A band-filling lower bound for the Hubbard model on the strained honeycomb lattice at n = 1/3

Spin-½ electrons move on an infinite two-dimensional lattice with sites A and B in each cell. Each cell's bonds, with the far end's cell offset in brackets, are of two types:
  α (zigzag chains): B–A(1,0), B–A(0,1), with t = 1
  β (between chains): A–B, with t = 1.4
Each site has three bonds.

  H = −Σ_bonds t T_ij + Σ_sites U d_i,

with T_ij = Σ_σ (c†_iσ c_jσ + h.c.), n_i = n_i↑ + n_i↓ and d_i = n_i↑ n_i↓. Here U = 2. There are n = 1/3 electrons per site, or 2/3 per cell, and e is the ground-state energy per site. How well does Pauli's principle for the Hubbard operators bound e?

Bounds are rounded outwards (lower ones down, upper ones up). Gaps and percentages come from the printed numbers.

All sites are equivalent, so a ground state averaged over lattice symmetries and spin rotations has ⟨n_iσ⟩ = 1/6. Split c_σ into ξ_σ = c_σ(1 − n_−σ) and η_σ = c_σ n_−σ. Their mean anticommutators are 5/6 and 1/6, with no cross term. On a site Σ_σ η†η = 2d and ξ†η = 0, so for any μ and λ, H − μN is a quadratic form in (ξ, η). Each level ε of the hopping matrix gives it the block [[ε − μ, ε − λ], [ε − λ, ε − μ + 1]]. Since 0 ≤ A†A ≤ {A, A†} for any sum A of these operators, the matching block of occupations lies between 0 and diag(5/6, 1/6). Its least energy f is the sum of the negative eigenvalues of that diagonal matrix times the form's block. They solve E² − τE + D = 0, with τ the product's trace and D its determinant. With both spins,
  e ≥ (1/3)μ + 2 avg f(ε),
where avg is the mean over the levels.

At wave vector k the levels solve ε² − 3.96 − 2.8 cos k₁ − 2.8 cos k₂ − 2 cos(k₁ − k₂) = 0. Let w sum the products of t over the walks of j steps from A to each site. By j:
    1: 1.4 on B; 1 on B(−1,0), B(0,−1). Σw² = 3.96.
    2: 3.96 on A; 1.4 on A(−1,0), A(0,−1), A(0,1), A(1,0); 1 on A(−1,1), A(1,−1). Σw² = 25.5216.
    3: 8.344 on B; 6.92 on B(−1,0), B(0,−1); 2.8 on B(−1,−1), B(−1,1), B(1,−1); 1.96 on B(0,1), B(1,0); 1.4 on B(−2,0), B(0,−2); 1 on B(−2,1), B(1,−2). Σw² ≈ 202.52.
    4: 25.5216 on A; 13.888 on A(−1,0), A(0,−1), A(0,1), A(1,0); 11.84 on A(−1,1), A(1,−1); 3.92 on A(−1,−1), A(1,1); 2.8 on A(−2,1), A(−1,2), A(1,−2), A(2,−1); 1.96 on A(−2,0), A(0,−2), A(0,2), A(2,0); 1 on A(−2,2), A(2,−2). Σw² ≈ 1782.7.
The moment M_j = avg ε^j is (−1)^j w at the start, and M_2j = Σw². So M_2 = 3.96, M_4 = 25.5216, M_6 ≈ 202.52 and M_8 ≈ 1782.7, and odd ones vanish. Numbers marked ≈ are rounded from exact fractions, which the later steps use.

A site's |t| add up to 3.4, so x = ε/3.4 lies in [−1, 1], and any polynomial p(x) ≤ f there gives a bound. It suffices that p ≤ 0, p ≤ τ and p² − τp + D ≥ 0, which exact root isolation confirms. The mean of x^j is M_j/3.4^j, shown rounded where it is long.
  μ = −3.4, λ = −3.4: τ = ε + 107/30, D = (5/36)ε + 17/36, p = −0.001, and −17/15 + 2(−0.001) gives e ≥ −1.1354.
  μ = −2.1, λ = −2.6: τ = ε + 34/15, D = −5/144, p = −0.698x⁴ + 0.637x³ + 0.063x² − 0.078x − 0.036, and −0.7 + 2(−0.036 + 0.063 × 99/289 − 0.698 × 0.19098) gives e ≥ −0.9955.
  μ = −2.3, λ = −2.7: τ = ε + 37/15, D = (1/36)ε + 1/24, p = −0.367x⁶ + 0.743x⁵ − 0.342x⁴ − 0.135x³ + 0.101x² + 0.005x − 0.008, and −23/30 + 2(−0.008 + 0.101 × 99/289 − 0.342 × 0.19098 − 0.367 × 0.13110) gives e ≥ −0.9404.
For the last, with each entry rounded from its exact value:
ε | τ | D | roots | f | p
−3.4 | −0.933 | −0.053 | −0.987, 0.053 | −0.987 | −1.229
−2.55 | −0.083 | −0.029 | −0.217, 0.134 | −0.217 | −0.248
−1.7 | 0.767 | −0.006 | −0.007, 0.774 | −0.007 | −0.019
−0.85 | 1.617 | 0.018 | 0.011, 1.605 | 0 | −0.003
0 | 2.467 | 0.042 | 0.017, 2.450 | 0 | −0.008
0.85 | 3.317 | 0.065 | 0.020, 3.297 | 0 | −0.003
1.7 | 4.167 | 0.089 | 0.021, 4.145 | 0 | −0.001
2.55 | 5.017 | 0.113 | 0.023, 4.994 | 0 | −0.002
3.4 | 5.867 | 0.136 | 0.023, 5.843 | 0 | −0.003

Upper bounds come from trial states. Uncorrelated sites, filled at random so as to minimize just the on-site terms, have energy 0. A Hartree–Fock state with no appreciable local spins and about equal densities on all sites gives e ≤ −0.8696. Separate strips holding 8/9 of the bonds, in matrix-product states of bond dimension 50, give e ≤ −0.8288. A gap is the distance from a lower bound to −0.8696, relative to the energy 0.8696 gained over the uncorrelated sites.

Higher degrees use longer walks:
highest degree allowed | μ | λ | lower bound | gap | seconds
2 | −3.4 | −3.4 | −1.1354 | 31% | 0.1
4 | −2.1 | −2.6 | −0.9955 | 14% | 0.1
6 | −2.3 | −2.7 | −0.9404 | 8.1% | 0.1
8 | −2.13 | −2.52 | −0.9220 | 6.0% | 0.1
12 | −2.13 | −2.5 | −0.9118 | 4.9% | 0.2
16 | −2.13 | −2.48 | −0.9086 | 4.5% | 0.3
24 | −2.11 | −2.43 | −0.9064 | 4.2% | 0.4

Bounding the two parts of H separately gives −0.9300 for the free band (at degree 24) and 0 for the on-site term, a gap of 6.9%. The table's last row closes 39% of that. With λ = μ, so that no multiple of ξ†η = 0 is added to H − μ Σ c†c, degree 24 gives −0.9230 in place of −0.9064.

Anderson's bound instead spreads one cell of H − μN over equivalent terms of an operator h on the sites A01 B01 A02 B10 A11 B11, numbered from 1, and takes its lowest level over all particle numbers. Sites are named by position, so B10 is site B of cell (1,0). The best weights, at μ = −2.25, round to
  h = −0.83(T_23 + T_45)/2 − 1.17 T_25 − 1.4(T_12 + T_56)/2 + 0.64(d_1 + d_6)/2 + 2.99(d_2 + d_5)/2 + 0.37(d_3 + d_4)/2 + 0.73(n_1 + n_6)/2 + 3.57(n_2 + n_5)/2 + 0.2(n_3 + n_4)/2.
With 0, 1, 2, … electrons the lowest levels are about 0.00, −0.39, −0.678, −0.644, −0.56, −0.27, 0.05, 0.45, 0.94, 2.51, 4.35, 8.39, 13.00. The proved minimum gives e ≥ [−0.6776 − 2.25 × 2/3]/2 = −1.0888.
Below, n varies, and new upper bounds are from mean-field states.
n | separate parts | degree 24 | cluster | upper bound
1/4 | −0.7343 | −0.7230 | −0.8284 | −0.6993
1/3 | −0.9300 | −0.9064 | −1.0888 | −0.8696
1/2 | −1.2580 | −1.1959 | −1.3990 | −1.1257
3/4 | −1.6237 | −1.4380 | −1.6470 | −1.3341
1 | −1.8147 | −1.4000 | −1.5416 | −1.3127
The cluster never beats the degree-24 bound here.

Result: −0.9064 ≤ e ≤ −0.8696, a gap of 4.2%. The lower bound comes from band filling at degree 24, by a separate certificate that is not shown.